A sum of squares for a multi-spin Ising model in a transverse field on an infinite sawtooth chain

Each site has a spin ½ with Pauli matrices X, Y, Z, and a string is a product of these. H is the sum of h over all shifts of the site numbers by multiples of 2. Enclose the ground-state energy per cell, e₀, for
  (a) h = 3Z₁Z₂Z₃ − X₁ − 5X₂
  (b) h = 3Z₁Z₂Z₃ − 2X₁ − 3X₂
  (c) h = −Z₁Z₂Z₃ − 4X₁ − X₂

Bounds are rounded outwards (lower ones down, upper ones up). Unless stated otherwise, percentages come from the rounded numbers as printed.

(a) Giving each term its own lowest eigenvalue, e₀ ≥ −9. The aim is to write the energy as a constant plus squares A†A, whose means cannot be negative. H is unchanged by shifts. Average the ground state over them, and write ≃ between operators that then have equal means. In A†A, two strings with real coefficients leave a cross term only if they commute, and a relative factor i reverses that. Take
  A₁ = 5 + 2Z₁Z₂Z₃ − 6X₃ + 3iZ₃Y₄Z₅
    A₁†A₁ = 74 + 20Z₁Z₂Z₃ − 60X₃ − 36Y₃Y₄Z₅ ≃ 74 + 20Z₁Z₂Z₃ − 60X₁ − 36Y₁Y₂Z₃
  A₂ = 11 + 5Z₁Z₂Z₃ − 9X₂ − iY₁Z₂Z₃
    A₂†A₂ = 228 + 110Z₁Z₂Z₃ − 198X₂ − 10X₁ + 18Y₁Y₂Z₃
Let W = A₁†A₁ + 2A₂†A₂, and compare it with the energy term by term:
operator | coefficient in W | in 80h
Z₁Z₂Z₃ | 20 + 2·110 = 240 | 240
X₁ | −60 + 2·(−10) = −80 | −80
X₂ | 2·(−198) = −396 | −400
Y₁Y₂Z₃ | −36 + 2·18 = 0 | 0
1 | 74 + 2·228 = 530 | 0
So 80h ≃ W − 530 − 4X₂. As ⟨W⟩ ≥ 0 and no string's mean exceeds 1 in size, e₀ ≥ (−530 − 4)/80 = −6.675.

For an upper bound, start from the state with X₁ = X₂ = 1, repeated every two sites. With c = cos θ and s = sin θ, U = exp(iθG/2) has U†PU = cP + i·sPG if P anticommutes with G. Apply U, with all its repeats, for
  G = Z₁Y₂Z₃, c₁ = 12/13, s₁ = −5/13
Only products of the fixed strings have nonzero means in the starting state, so ⟨Z₁Z₂Z₃⟩ = s₁ = −5/13, ⟨X₁⟩ = c₁² = 144/169, ⟨X₂⟩ = c₁ = 12/13. This gives ⟨h⟩ = 3·(−5/13) − 144/169 − 5·(12/13) = −1119/169 ≤ −6.6213.

Hence −6.675 ≤ e₀ ≤ −6.6213, a gap of 0.81% of the trial energy's depth below the spectrum's mean (at 0). A ring of 12 sites gives −6.624 (uncertified). Of the unrounded lower bound's slack in that ring, in shares rounded to add up, the squares in turn hold 60%, 32%, and the leftover terms 8%.

(b) Term by term, e₀ ≥ −8. Average as before. Take
  A₁ = 6 − 8X₃ + 2iZ₁Y₂Z₃ + 3iY₃Z₄Z₅
    A₁†A₁ = 113 − 96X₃ − 32Z₁Y₂Y₃ + 48Z₃Z₄Z₅ ≃ 113 − 96X₁ − 32Z₁Y₂Y₃ + 48Z₁Z₂Z₃
  A₂ = 11 + 6Z₁Z₂Z₃ − 8X₂ − 2iZ₁Z₂Y₃
    A₂†A₂ = 225 + 132Z₁Z₂Z₃ − 176X₂ − 24X₃ + 32Z₁Y₂Y₃ ≃ 225 + 132Z₁Z₂Z₃ − 176X₂ − 24X₁ + 32Z₁Y₂Y₃
Let W = A₁†A₁ + A₂†A₂:
operator | in W | in 60h
Z₁Z₂Z₃ | 48 + 132 = 180 | 180
X₁ | −96 − 24 = −120 | −120
X₂ | −176 | −180
Z₁Y₂Y₃ | −32 + 32 = 0 | 0
1 | 113 + 225 = 338 | 0
So 60h ≃ W − 338 − 4X₂. Thus e₀ ≥ (−338 − 4)/60 = −57/10 = −5.7.

For an upper bound, start from the state with X₁ = X₂ = 1, repeated every two sites. Apply U, with all its repeats, for
  G = Z₁Y₂Z₃, c₁ = 12/13, s₁ = −5/13
Then ⟨Z₁Z₂Z₃⟩ = s₁ = −5/13, ⟨X₁⟩ = c₁² = 144/169, ⟨X₂⟩ = c₁ = 12/13. This gives ⟨h⟩ = 3·(−5/13) − 2·(144/169) − 3·(12/13) = −951/169 ≤ −5.6272.

Hence −5.7 ≤ e₀ ≤ −5.6272, a gap of 1.3% of the trial energy's depth below the spectrum's mean (at 0). A ring of 12 sites gives −5.635. The squares hold 39%, 51%, and the leftover terms 10%.

(c) Term by term, e₀ ≥ −6. Average as before. Take
  A₁ = 1 − 9Z₃Z₄Z₅ + 8iY₃Z₄Z₅ + Z₁Z₂Z₄Z₅
    A₁†A₁ = 147 − 18Z₃Z₄Z₅ + 2Z₁Z₂Z₄Z₅ − 144X₃ − 18Z₁Z₂Z₃ ≃ 147 − 36Z₁Z₂Z₃ + 2Z₁Z₂Z₄Z₅ − 144X₁
  A₂ = 5 − 5X₄ − Z₁Z₂Z₄Z₅
    A₂² = 51 − 50X₄ − 10Z₁Z₂Z₄Z₅ ≃ 51 − 50X₂ − 10Z₁Z₂Z₄Z₅
Let W = 5A₁†A₁ + A₂²:
operator | in W | in 180h
Z₁Z₂Z₃ | 5·(−36) = −180 | −180
X₁ | 5·(−144) = −720 | −720
X₂ | −50 | −180
Z₁Z₂Z₄Z₅ | 5·2 − 10 = 0 | 0
1 | 5·147 + 51 = 786 | 0
So 180h ≃ W − 786 − 130X₂. Thus e₀ ≥ (−786 − 130)/180 = −229/45 ≥ −5.0889.

For an upper bound, take the state with X₁ = X₂ = 1, repeated every two sites. Only products of the fixed strings have nonzero means, so ⟨Z₁Z₂Z₃⟩ = 0. This gives ⟨h⟩ = −4 − 1 = −5.

Hence −5.0889 ≤ e₀ ≤ −5, a gap of 1.8% of the trial energy's depth below the spectrum's mean (at 0). A ring of 12 sites gives −5.056. The squares hold 67%, 19%, and the leftover terms 14%.